Four strictly correlated electrons in a dot of 15 squares

In the continuous plane, the density ρ is constant on unit squares, listed with their lowest corners: A (4,0) 0.15, B (1,1) 0.15, C (2,1) 0.2, D (3,1) 0.2, E (4,1) 0.2, F (0,2) 0.15, G (1,2) 0.2, H (2,2) 0.3, J (3,2) 0.35, K (4,2) 0.3, L (1,3) 0.2, M (2,3) 0.35, P (3,3) 0.6, Q (2,4) 0.3, R (3,4) 0.35. Pairs at distance d repel with w = 1/d. V is the least mean repulsion of any plan, a joint distribution of the 4 positions with density ρ.

Bounds on V are rounded outwards (lower ones down, upper ones up). Gaps come from the printed numbers.

With ∫rρ = (11.95, 11.4) and ∫r²ρ ≈ 77.767, the mean d² of a pair is at most (2/3)(77.767 − 272.763/4) ≈ 6.384, which would need a fixed centre of mass. As w is falling and convex in d², V ≥ 2.374.

A plan on cell centres becomes a continuous one, with the same distances, when all particles slide together across their cells. This one gives V ≤ 2.943:
probability | cells | d² | repulsion, rounded
0.05 | AGJR | 13, 5, 17, 4, 8, 4 | 0.2774 + 0.4472 + 0.2425 + 0.5000 + 0.3536 + 0.5000 = 2.3207
0.1 | AJMR | 5, 13, 17, 2, 4, 2 | 0.4472 + 0.2774 + 0.2425 + 0.7071 + 0.5000 + 0.7071 = 2.8813
0.15 | BJMR | 5, 5, 13, 2, 4, 2 | 0.4472 + 0.4472 + 0.2774 + 0.7071 + 0.5000 + 0.7071 = 3.0860
0.15 | CKLP | 5, 5, 5, 10, 2, 4 | 0.4472 + 0.4472 + 0.4472 + 0.3162 + 0.7071 + 0.5000 = 2.8649
0.05 | CKMR | 5, 4, 10, 5, 5, 2 | 0.4472 + 0.5000 + 0.3162 + 0.4472 + 0.4472 + 0.7071 = 2.8649
0.15 | DGPQ | 5, 4, 10, 5, 5, 2 | 0.4472 + 0.5000 + 0.3162 + 0.4472 + 0.4472 + 0.7071 = 2.8649
0.05 | DHPQ | 2, 4, 10, 2, 4, 2 | 0.7071 + 0.5000 + 0.3162 + 0.7071 + 0.5000 + 0.7071 = 3.4375
0.05 | EFJM | 17, 2, 8, 9, 5, 2 | 0.2425 + 0.7071 + 0.3536 + 0.3333 + 0.4472 + 0.7071 = 2.7908
0.05 | EHLP | 5, 13, 5, 2, 2, 4 | 0.4472 + 0.2774 + 0.4472 + 0.7071 + 0.7071 + 0.5000 = 3.0860
0.1 | EHPQ | 5, 5, 13, 2, 4, 2 | 0.4472 + 0.4472 + 0.2774 + 0.7071 + 0.5000 + 0.7071 = 3.0860
0.1 | FHKP | 4, 16, 10, 4, 2, 2 | 0.5000 + 0.2500 + 0.3162 + 0.5000 + 0.7071 + 0.7071 = 2.9804

For a lower bound, take any plan and round each coordinate up or down at random, independently and without bias, to a mesh of spacing h. That adds a variance of h²/6 on average, so if w″ ≤ κ the repulsion rises by at most κh²/6 for each pair and axis, or 2κh² in all. Lowering 1/d to (3c² − d²)/(2c³) for d < c makes κ = 2/c³. Whatever the plan, each cell's weight goes equally to its corners, giving node occupations m. So for any potential u on the nodes, the rounded plan costs at least the mesh bound, Σmu + min(repulsion − Σu), minimized over all their configurations. For h = 1 and c = 2.3, with an optimal u rounded:
y = 0, x = 4, 5: m = 0.0375, 0.0375; u = 0.108, 0
y = 1, x = 1, 2, 3, 4, 5: m = 0.0375, 0.0875, 0.1, 0.1375, 0.0875; u = 0.186, 0.368, 0.478, 0.377, 0.195
y = 2, x = 0, 1, 2, 3, 4, 5: m = 0.0375, 0.125, 0.2125, 0.2625, 0.2625, 0.125; u = 0.083, 0.357, 0.647, 0.774, 0.656, 0.365
y = 3, x = 0, 1, 2, 3, 4, 5: m = 0.0375, 0.1375, 0.2625, 0.4, 0.3125, 0.075; u = 0.124, 0.424, 0.741, 0.896, 0.744, 0.427
y = 4, x = 1, 2, 3, 4: m = 0.05, 0.2125, 0.4, 0.2375; u = 0.312, 0.63, 0.736, 0.625
y = 5, x = 2, 3, 4: m = 0.075, 0.1625, 0.0875; u = 0.351, 0.422, 0.346
Rounded down, Σmu is 2.3640 and the minimum is 0.0997, with particles at (1, 2), (4, 2), (4, 3) and (2, 5).

Finer meshes, with upper bounds from sliding plans across cells of side h (the best of which stands for V in gap/V), give
h | nodes | c | mesh bound | 2κh², rounded up | V ≥ | V ≤ | gap/V | time
1 | 26 | 2.3 | 2.463 | 0.329 | 2.134 | 2.943 | 29% | 0.07 s
1/2 | 81 | 1.9 | 2.644 | 0.146 | 2.498 | 2.791 | 10% | 2 s

Averages over the finest plan (uncertified):
one electron in | the others' centre | nearest neighbour
A, around (4.5, 0.5) | (2.7, 3.2) | 2.5
B, around (1.5, 1.5) | (3.3, 3.3) | 2.1
C, around (2.5, 1.5) | (3.1, 3.4) | 1.9
D, around (3.5, 1.5) | (2.8, 3.5) | 1.8
E, around (4.5, 1.5) | (2.6, 3.3) | 2.0
F, around (0.5, 2.5) | (3.4, 3.0) | 2.4
G, around (1.5, 2.5) | (3.6, 2.9) | 1.9
H, around (2.5, 2.5) | (3.2, 3.0) | 1.6
J, around (3.5, 2.5) | (2.8, 2.8) | 1.6
K, around (4.5, 2.5) | (2.4, 3.1) | 1.7
L, around (1.5, 3.5) | (3.6, 2.6) | 1.8
M, around (2.5, 3.5) | (3.0, 2.6) | 1.6
P, around (3.5, 3.5) | (2.9, 2.7) | 1.6
Q, around (2.5, 4.5) | (3.3, 2.3) | 1.7
R, around (3.5, 4.5) | (2.8, 2.4) | 1.6